The zero-point energy of springs on an infinite stub chain

Each site has a position x and a momentum p = −i∂/∂x. H is the sum of h over all shifts of the site numbers by multiples of 3. Enclose the ground-state energy per cell, e₀, for
  (a) 2h = p₁² + p₂² + p₃² + x₁² + x₂² + x₃² + 2(x₁ − x₂)² + 2(x₁ − x₃)² + 2(x₃ − x₄)²
  (b) 2h = p₁² + p₂² + p₃² + 4x₁² + 2x₂² + 4x₃² + 3(x₁ − x₂)² + 2(x₁ − x₃)² + (x₃ − x₄)²
  (c) 2h = p₁² + p₂² + p₃² + 2x₁² + 4x₂² + x₃² + 3(x₁ − x₂)² + 4(x₁ − x₃)² + 4(x₃ − x₄)²

Bounds are rounded outwards (lower ones down, upper ones up), and the rounded matrix W has its diagonal lowered where the proof needs it. Percentages come from the rounded numbers as printed.

(a) The potential is xᵀKx/2, with K = {K₁₁ = 7, K₁₂ = −2, K₁₃ = −2, K₂₂ = 3, K₃₃ = 5, K₃₄ = −2}, symmetric and periodic, with traces taken per cell. Dropping the springs gives e₀ ≥ 3/2 = 1.5, and a product of Gaussians gives e₀ ≤ ½Σ√Kᵢᵢ = √3/2 + √5/2 + √7/2 ≤ 3.3070. The exact answer is ½ tr √K, so let W be a rounded, symmetric √K. With A = ∇ + Wx and R = K − W², 2H = A†·A + ΣWᵢᵢ + xᵀRx. If R is diagonally dominant then R ⪰ 0, and ½ tr W is a lower bound. The energy of the state exp(−xᵀWx/2) exceeds that by ¼ tr(RW⁻¹), which is at most (tr R)/(4w) if W ⪰ w > 0.

Keeping only the diagonal and the bonds, take W = {W₁₁ = 2.3, W₁₂ = −0.5, W₁₃ = −0.4, W₂₂ = 1.5, W₃₃ = 1.8, W₃₄ = −0.4}.
Then R = {R₁₁ = 1.14, R₁₂ = −0.1, R₁₃ = −0.36, R₁₄ = −0.16, R₂₂ = 0.5, R₂₃ = −0.2, R₃₃ = 1.44, R₃₄ = −0.36, R₃₅ = −0.2, R₃₆ = −0.16}, whose diagonal dominates by 0, 0, 0. So e₀ ≥ 2.8. Gershgorin's discs give w = 1, and e₀ ≤ 2.8 + 3.08/(4·1) = 3.57, which does not improve on the earlier upper bound.

Take W = {W₁₁ = 2.42, W₁₂ = −0.5, W₁₃ = −0.44, W₁₄ = −0.04, W₁₅ = −0.02, W₂₂ = 1.58, W₂₃ = −0.06, W₂₄ = −0.02, W₃₃ = 2.04, W₃₄ = −0.44, W₃₅ = −0.06, W₃₆ = −0.04}.
Then R = {R₁₁ = 0.5024, R₁₂ = −0.0544, R₁₃ = −0.104, R₁₄ = −0.02, R₁₅ = 0.0336, R₁₆ = −0.0364, R₁₇ = −0.002, R₁₈ = −0.0008, R₂₂ = 0.2456, R₂₃ = −0.014, R₂₄ = 0.0336, R₂₅ = −0.0236, R₂₆ = −0.0112, R₂₇ = −0.0008, R₂₈ = −0.0004, R₃₃ = 0.4408, R₃₄ = −0.104, R₃₅ = −0.014, R₃₆ = −0.034, R₃₇ = −0.0364, R₃₈ = −0.0112, R₃₉ = −0.0016}, whose diagonal dominates by 0.0544, 0.024, 0.0384. So e₀ ≥ 3.02. Gershgorin's discs give w = 0.92, and e₀ ≤ 3.02 + 1.1888/(4·0.92) = 7689/2300 ≤ 3.3431, which does not improve on the earlier upper bound.

Hence 3.02 ≤ e₀ ≤ 3.3070, a gap of 16% of the upper bound on what the springs add (3.307 − 1.5 = 1.807). Numerically (uncertified) e₀ ≈ 3.1618, so the upper bound has 51% of the slack.

(b) Now K = {K₁₁ = 10, K₁₂ = −3, K₁₃ = −2, K₂₂ = 5, K₃₃ = 7, K₃₄ = −1}. Without springs, e₀ ≥ 2 + √2/2 ≥ 2.7071, and a product of Gaussians gives e₀ ≤ ½Σ√Kᵢᵢ = √5/2 + √7/2 + √10/2 ≤ 4.0221.

Take W = {W₁₁ = 2.9, W₁₂ = −0.6, W₁₃ = −0.4, W₂₂ = 2, W₃₃ = 2.4, W₃₄ = −0.2}.
Then R = {R₁₁ = 1.03, R₁₂ = −0.06, R₁₃ = 0.12, R₁₄ = −0.08, R₂₂ = 0.64, R₂₃ = −0.24, R₃₃ = 1.04, R₃₄ = 0.06, R₃₅ = −0.12, R₃₆ = −0.08}, whose diagonal dominates by 0.63, 0.22, 0.34. So e₀ ≥ 3.65. Gershgorin's discs give w = 1.4, and e₀ ≤ 3.65 + 2.71/(4·1.4) = 463/112 ≤ 4.1340, which does not improve on the earlier upper bound.

Take W = {W₁₁ = 3, W₁₂ = −0.6, W₁₃ = −0.35, W₂₂ = 2.1, W₂₃ = −0.05, W₃₃ = 2.5, W₃₄ = −0.2}.
Then R = {R₁₁ = 0.4775, R₁₂ = 0.0425, R₁₃ = −0.105, R₁₄ = −0.07, R₂₂ = 0.2275, R₂₃ = 0.02, R₂₄ = −0.01, R₃₃ = 0.585, R₃₄ = 0.1, R₃₅ = −0.12, R₃₆ = −0.07}, whose diagonal dominates by 0.08, 0.035, 0.1. So e₀ ≥ 3.8. Gershgorin's discs give w = 1.45, and e₀ ≤ 3.8 + 1.29/(4·1.45) = 2333/580 ≤ 4.0225, which does not improve on the earlier upper bound.

Hence 3.8 ≤ e₀ ≤ 4.0221, a gap of 17% of the upper bound on what the springs add (4.0221 − 2.7071 = 1.315). Numerically e₀ ≈ 3.9294, so the lower bound has 58% of the slack.

(c) Now K = {K₁₁ = 13, K₁₂ = −3, K₁₃ = −4, K₂₂ = 7, K₃₃ = 9, K₃₄ = −4}. Without springs, e₀ ≥ 3/2 + √2/2 ≥ 2.2071, and a product of Gaussians gives e₀ ≤ ½Σ√Kᵢᵢ = 3/2 + √7/2 + √13/2 ≤ 4.6257.

Keeping only the diagonal and the bonds, take W = {W₁₁ = 3.2, W₁₂ = −0.5, W₁₃ = −0.7, W₂₂ = 2.4, W₃₃ = 2.5, W₃₄ = −0.7}.
Then R = {R₁₁ = 1.53, R₁₂ = −0.2, R₁₃ = −0.01, R₁₄ = −0.49, R₂₂ = 0.99, R₂₃ = −0.35, R₃₃ = 1.77, R₃₄ = −0.01, R₃₅ = −0.35, R₃₆ = −0.49}, whose diagonal dominates by 0.33, 0.09, 0.07. So e₀ ≥ 4.05. Gershgorin's discs give w = 1.1, and e₀ ≤ 4.05 + 4.29/(4·1.1) = 5.025, which does not improve on the earlier upper bound.

Take W = {W₁₁ = 3.34, W₁₂ = −0.52, W₁₃ = −0.66, W₁₄ = −0.06, W₁₅ = −0.02, W₁₆ = −0.02, W₂₂ = 2.52, W₂₃ = −0.06, W₂₄ = −0.02, W₃₃ = 2.74, W₃₄ = −0.66, W₃₅ = −0.06, W₃₆ = −0.08, W₃₇ = −0.02}.
Then R = {R₁₁ = 0.694, R₁₂ = −0.0344, R₁₃ = −0.1148, R₁₄ = −0.082, R₁₅ = 0.0452, R₁₆ = 0.028, R₁₇ = −0.0304, R₁₈ = −0.0024, R₁₉ = −0.0028, R₁,₁₀ = −0.0004, R₂₂ = 0.3712, R₂₃ = −0.046, R₂₄ = 0.0452, R₂₅ = −0.0244, R₂₆ = −0.0284, R₂₇ = −0.0024, R₂₈ = −0.0004, R₂₉ = −0.0004, R₃₃ = 0.6004, R₃₄ = −0.1148, R₃₅ = −0.046, R₃₆ = −0.0272, R₃₇ = 0.028, R₃₈ = −0.0284, R₃₉ = −0.0328, R₃,₁₀ = −0.0028, R₃,₁₁ = −0.0004, R₃,₁₂ = −0.0004}, whose diagonal dominates by 0.0476, 0.0424, 0.0388. So e₀ ≥ 4.3. Gershgorin's discs give w = 1.1, and e₀ ≤ 4.3 + 1.6656/(4·1.1) = 6433/1375 ≤ 4.6786, which does not improve on the earlier upper bound.

Hence 4.3 ≤ e₀ ≤ 4.6257, a gap of 13% of the upper bound on what the springs add (4.6257 − 2.2071 = 2.4186). Numerically e₀ ≈ 4.4437, so the upper bound has 56% of the slack.